Choosing moments to bound the energy of a seven-site cluster with 10 bonds in the Hubbard model

The seven sites have one orbital each, and the 10 bonds are 1–2–3–4–5–6, 1–4, 1–6, 1–7, 2–4 and 2–6. The Hamiltonian is H = −t Σ hᵢⱼ + U Σ nᵢ↑nᵢ↓, where hᵢⱼ = Σσ (c†ᵢσ cⱼσ + h.c.) hops along a bond. Here t = 1 and U = 4, so energies are in units of t.

E₀ is the lowest energy of this finite lattice model with four electrons. Which of nine families of constraints raise a lower bound on it most?

Bounds are rounded outwards (lower ones down, upper ones up). Unless stated otherwise, gaps and percentages come from the printed numbers.

The one-electron levels are −3.232, −0.848, −0.618, 0, 0.800, 1.618 and 2.280, so four free electrons close a shell below a gap of 0.230, at a total of −8.16. With the interaction, the best determinant found, with Sᶻ = 1, gives E₀ ≤ −6.474, and a Lanczos vector of spin 1 over 441 determinants gives E₀ ≤ −6.849. Their difference, 0.375, serves as the correlation energy.

A ground state makes the matrix ⟨A†B⟩ positive semidefinite for A, B in any list of operators, and has ⟨A†(Σnᵢ − 4)⟩ = 0, so the least ⟨H⟩ under these conditions is a lower bound. The first list has 1, cᵢσ, nᵢ, nᵢ↑nᵢ↓, cᵢ↑cᵢ↓, the spins Sᵢ and their adjoints. Averaging over spin rotations leaves 161 unknown moments, and the bound is −8.160, which up to rounding is no better than dropping the interaction. No state has the optimal moments found. They make site 1 empty, single and double with probabilities p₀ = 0.213, p₁ = 0.787 and p₂ = 0.000, for which Cauchy–Schwarz limits √(⟨h₁₂⟩² + ⟨h₁₄⟩² + ⟨h₁₆⟩² + ⟨h₁₇⟩²) to √(8p₁)(√p₀ + √p₂) = 1.16, yet they have √(0.656² + 0.305² + 1.272² + 1.119²) = 1.84.

At site 6 the equations of motion are
  [c₆↑, H] = −c₁↑ − c₂↑ − c₅↑ + 4n₆↓c₆↑,
  [n₆↓c₆↑, H] = 4n₆↓c₆↑ − (n₆↓c₁↑ − S⁻₆c₁↓ + c†₁↓c₆↑c₆↓) − (n₆↓c₂↑ − S⁻₆c₂↓ + c†₂↓c₆↑c₆↓) − (n₆↓c₅↑ − S⁻₆c₅↓ + c†₅↓c₆↑c₆↓).
They suggest some of these nine candidates, each taken together with adjoints, spin-rotated images and i ↔ j:
- Hubbard operators: nᵢ↓cᵢ↑ on the 7 sites
- bond hops: c†ᵢσ cⱼσ′ on the 10 bonds
- spin-dressed electrons: Sᶻᵢcⱼ↑ + S⁻ᵢcⱼ↓ on the 10 bonds
- charge-dressed electrons: nᵢcⱼ↑ on the 10 bonds
- electron triples: cᵢ↑cᵢ↓cⱼ↑ on the 10 bonds
- spin twists: Sᵢ×Sⱼ on the 10 bonds
- distant charge dressings: nᵢcₖ↑ on the 9 pairs i, k two bonds apart
- distant pair dressings: c†ₖ↓cᵢ↑cᵢ↓ on the 9 pairs i, k two bonds apart
- three-site density matrices: ρ ⪰ 0 on the 17 connected triples

Each round tries every candidate left. The table gives the share of the remaining gap that it closes, and the best is kept. A row ends when its family is kept. We stop after six rounds. Figures for sets whose bounds aren't printed use unrounded values.

candidate | round 1 | round 2 | round 3 | round 4 | round 5 | round 6
Hubbard operators | 52% | 64%
bond hops | 41% | 22% | 13% | 5% | 3% | 7%
spin-dressed electrons | 0% | 28% | 39%
charge-dressed electrons | 7% | 15% | 12% | 16% | 19%
electron triples | 0% | 0.3% | 0.2% | 1% | 1% | 1%
spin twists | 0% | 0% | 0% | 0% | 0% | 0%
distant charge dressings | 0% | 3% | 4% | 9% | 9% | 27%
distant pair dressings | 7% | 3% | 9% | 22%
three-site density matrices | 55%

round | added | moments | largest block | seconds for the kept set | E₀ ≥ | gap/correlation energy
1 | three-site density matrices | 1374 | 14 | 3.7 | −7.439 | 157%
2 | Hubbard operators | 1380 | 14 | 3.8 | −7.062 | 57%
3 | spin-dressed electrons | 1520 | 34 | 2.9 | −6.979 | 35%
4 | distant pair dressings | 1934 | 52 | 4.7 | −6.951 | 27%
5 | charge-dressed electrons | 2416 | 72 | 7.5 | −6.932 | 22%
6 | distant charge dressings | 2926 | 86 | 19 | −6.910 | 16%

The spin-dressed electrons work together with the three-site density matrices: they raise the bound by under 0.001 in round 1, but by 0.167 in round 2. Once the three-site density matrices are in, the gain from bond hops falls from 0.538 to 0.127. Leaving one family out of the final set multiplies its gap by 1.40 (three-site density matrices), 3.9 (Hubbard operators), 2.1 (spin-dressed electrons), 1.34 (distant pair dressings), 1.53 (charge-dressed electrons) and 1.36 (distant charge dressings).

Here are some uncertified moments of the optima found, beside the trial state's.

moment | round 1 | round 2 | round 6 | trial state
⟨n₁⟩ | 0.602 | 0.601 | 0.583 | 0.576
⟨n₂⟩ | 0.563 | 0.533 | 0.540 | 0.544
⟨n₃⟩ | 0.560 | 0.638 | 0.620 | 0.612
⟨n₄⟩ | 0.584 | 0.560 | 0.532 | 0.528
⟨n₅⟩ | 0.557 | 0.511 | 0.575 | 0.595
⟨n₁↑n₁↓⟩ | 0.024 | 0.037 | 0.040 | 0.041
⟨n₂↑n₂↓⟩ | 0.020 | 0.033 | 0.035 | 0.038
⟨n₃↑n₃↓⟩ | 0.009 | 0.016 | 0.018 | 0.020
⟨n₄↑n₄↓⟩ | 0.018 | 0.033 | 0.033 | 0.034
⟨n₅↑n₅↓⟩ | 0.001 | 0.008 | 0.010 | 0.014
⟨h₁₂⟩ | 0.826 | 0.778 | 0.787 | 0.795
⟨h₁₄⟩ | 0.638 | 0.552 | 0.603 | 0.632
⟨h₁₆⟩ | 0.771 | 0.778 | 0.720 | 0.675
⟨h₁₇⟩ | 0.883 | 0.912 | 0.884 | 0.865
⟨h₂₃⟩ | 0.740 | 0.793 | 0.828 | 0.841
⟨S₁·S₂⟩ | −0.085 | −0.067 | −0.090 | −0.082
⟨S₁·S₄⟩ | −0.029 | −0.017 | −0.035 | −0.040
⟨S₁·S₆⟩ | −0.101 | −0.104 | −0.074 | −0.046
⟨S₁·S₇⟩ | −0.040 | −0.040 | −0.040 | −0.045

The mean occupations per one-electron orbital, each rounded on its own, are:

level | round 1 | round 2 | round 6 | trial state
−3.232 | 1.995 | 1.932 | 1.919 | 1.925
−0.848 | 1.004 | 1.223 | 1.065 | 0.973
−0.618 | 0.816 | 0.729 | 0.894 | 0.984
0.000 | 0.155 | 0.063 | 0.053 | 0.044
0.800 | 0.008 | 0.025 | 0.028 | 0.029
1.618 | 0.014 | 0.020 | 0.024 | 0.025
2.280 | 0.007 | 0.008 | 0.016 | 0.019

With the multipliers checked in interval arithmetic, the families kept give −6.910 ≤ E₀ ≤ −6.849. For other values of U, here is the bracket with the first list and Hubbard operators, and the share of it that one more family closes.

U | −8 | −2 | 1 | 2 | 8 | 16
E₀ ≤ | −18.646 | −9.896 | −7.613 | −7.279 | −6.357 | −5.941
E₀ ≥ | −19.280 | −10.256 | −7.828 | −7.682 | −7.222 | −6.986
bond hops | 0.2% | 4% | 31% | 33% | 33% | 32%
spin-dressed electrons | 13% | 31% | 64% | 66% | 67% | 65%
charge-dressed electrons | 36% | 39% | 44% | 43% | 45% | 46%
electron triples | 0% | 0% | 0% | 0% | 0% | 0%
spin twists | 0% | 0% | 0% | 0% | 0% | 0%
distant charge dressings | 15% | 29% | 26% | 22% | 15% | 10%
distant pair dressings | 12% | 22% | 27% | 22% | 11% | 5%
three-site density matrices | 46% | 34% | 55% | 61% | 66% | 64%